Frustrating spins 1/2 on a 10-site fragment of the face-centred cubic lattice

All 10 sites have spin s = 1/2. H = Σ J Sᵢ·Sⱼ over 19 bonds:
J = 1 on 1–5, 2–6, 3–6, 4–5, 4–6, 5–7, 5–8, 5–9, 6–7, 6–10
J = x on 1–4, 2–4, 2–7, 3–4, 4–7, 4–9, 7–8, 7–9, 7–10
As x rises from 0, bound the first point x* at which the ground state's total spin changes.

Bounds are rounded outwards (lower ones down, upper ones up), and the intercepts and slopes of the states' lines are rounded up. Percentages come from the printed bounds.

Write H = A + xB. For x ≤ 0, Lieb–Mattis applies to the sublattices {1,2,3,4,7,8,9,10} and {5,6}, of spins 8×1/2 = 4 and 2×1/2 = 1, so S = 3. Let E be the lowest energy with S = 3, and F that of the other 5 sectors. Certified diagonalization (<0.1 s) gives, at x = 0:
S | multiplets | energy ≥ | slope ⟨B⟩ ≤
0 | 42 | −2.699 | −0.293
1 | 90 | −3.012 | 0.720
2 | 75 | −3.251 | 1.452
3 | 35 | −3.466 | 2.157
4 | 9 | −0.725 | 2.142
5 | 1 | 2.499 | 2.251

Split B into solvable pieces, with S(…) summing spins:
  0.5 S₄·S(1,2,3,7,9) ≥ −0.5×(1/2)×(5/2 + 1) = −0.875; likewise S₇·S(2,4,8,9,10)
  0.5 S₄·S(1,2,3,9) ≥ −0.5×(1/2)×(2 + 1) = −0.75; likewise S₇·S(2,8,9,10)
Pairs in several pieces get their full J: 2×0.5 = 1 on 1–4, 2–4, 4–7 (and pairs equivalent by symmetry). So B ≥ −2×0.875 − 2×0.75 = −3.25. By Weyl, F ≥ −3.251 − 3.25x while E's state at x = 0 gives E ≤ −3.465 + 2.157x, so x* ≥ 0.214/5.407 ≥ 0.0395.

E and F are concave, so they lie above their chords and below their states' lines ⟨A⟩ + x⟨B⟩. The spin holds while one of E's lines is under F's chords, and has changed once one of F's lines is under E's chords. A coarse scan first finds the spin changed at x = 0.5, so start there.
x = 0.5: E ≥ −2.408 with line −3.422 + 2.029x, and F ≥ −3.207 (S = 1) with line −2.035 − 2.342x.
  −3.465 + 2.157x minus F's chord is −0.214 at 0 and 0.8205 at 0.5, so x* ≥ 0.5×0.214/1.0345 ≥ 0.10.
  −2.035 − 2.342x minus E's chord is 1.431 at 0 and −0.798 at 0.5, so x* ≤ 0.5×1.431/2.229 ≤ 0.33.
x = 0.2: E ≥ −3.036 with line −3.462 + 2.133x, and F ≥ −2.971 (S = 2) with line −3.239 + 1.348x.
  [0, 0.2] is safe: at worst, at 0.2, −3.035 < −2.971.
  −3.462 + 2.133x minus F's chord is −0.0644 at 0.2 and 0.8115 at 0.5, so x* ≥ 0.2 + 0.3×0.0644/0.8759 ≥ 0.222.
  −3.239 + 1.348x minus E's chord is 0.0666 at 0.2 and −0.157 at 0.5, so x* ≤ 0.2 + 0.3×0.0666/0.2236 ≤ 0.290.
x = 0.32: E ≥ −2.782 with line −3.455 + 2.109x, and F ≥ −2.893 (S = 0) with line −2.579 − 0.976x.
  −3.462 + 2.133x minus F's chord is −0.0644 at 0.2 and 0.11356 at 0.32, so x* ≥ 0.2 + 0.12×0.0644/0.17796 ≥ 0.243.
  −2.579 − 0.976x minus E's chord is 0.2618 at 0.2 and −0.10932 at 0.32, so x* ≤ 0.2 + 0.12×0.2618/0.37112 ≤ 0.285.
x = 0.26: E ≥ −2.909 with line −3.459 + 2.122x, and F ≥ −2.891 (S = 2) with line −3.231 + 1.311x.
  [0.2, 0.26] is safe: at worst, at 0.26, −2.907 < −2.891.
  −3.462 + 2.133x minus F's chord is −0.01642 at 0.26 and 0.11356 at 0.32, so x* ≥ 0.26 + 0.06×0.01642/0.12998 ≥ 0.267.
  −3.231 + 1.311x minus E's chord is 0.01886 at 0.26 and −0.02948 at 0.32, so x* ≤ 0.26 + 0.06×0.01886/0.04834 ≤ 0.284.
x = 0.29: E ≥ −2.8448 with line −3.4581 + 2.1154x, and F ≥ −2.8641 (S = 0) with line −2.6026 − 0.9014x.
  −3.4581 + 2.1154x minus F's chord is −0.017096 at 0.26 and 0.019466 at 0.29, so x* ≥ 0.26 + 0.03×0.017096/0.036562 ≥ 0.2740.
  −3.231 + 1.311x minus E's chord is 0.01886 at 0.26 and −0.00601 at 0.29, so x* ≤ 0.26 + 0.03×0.01886/0.02487 ≤ 0.2828.
x = 0.28: E ≥ −2.8659 with line −3.4588 + 2.1176x, and F ≥ −2.8645 (S = 1) with line −2.8889 + 0.0875x.
  [0.26, 0.28] is safe: at worst, at 0.28, −2.8658 < −2.8645.
  −3.4588 + 2.1176x minus F's chord is −0.001372 at 0.28 and 0.019404 at 0.29, so x* ≥ 0.28 + 0.01×0.001372/0.020776 ≥ 0.2806.
  −2.8889 + 0.0875x minus E's chord is 0.0015 at 0.28 and −0.018725 at 0.29, so x* ≤ 0.28 + 0.01×0.0015/0.020225 ≤ 0.2808.

So 0.2806 ≤ x* ≤ 0.2808. The width is 0.071% of the lower end, and Weyl's bound reached 14% of that end. To first order in x, S = 2 would cross at (−3.251 + 3.466)/(2.157 − 1.452) ≈ 0.305. Classical spins start to cant near 0.276. Further diagonalization finds a ground state with S = 1 at x = 0.282, 0.5, 1, 1.5, 2, 3, 5 and 10.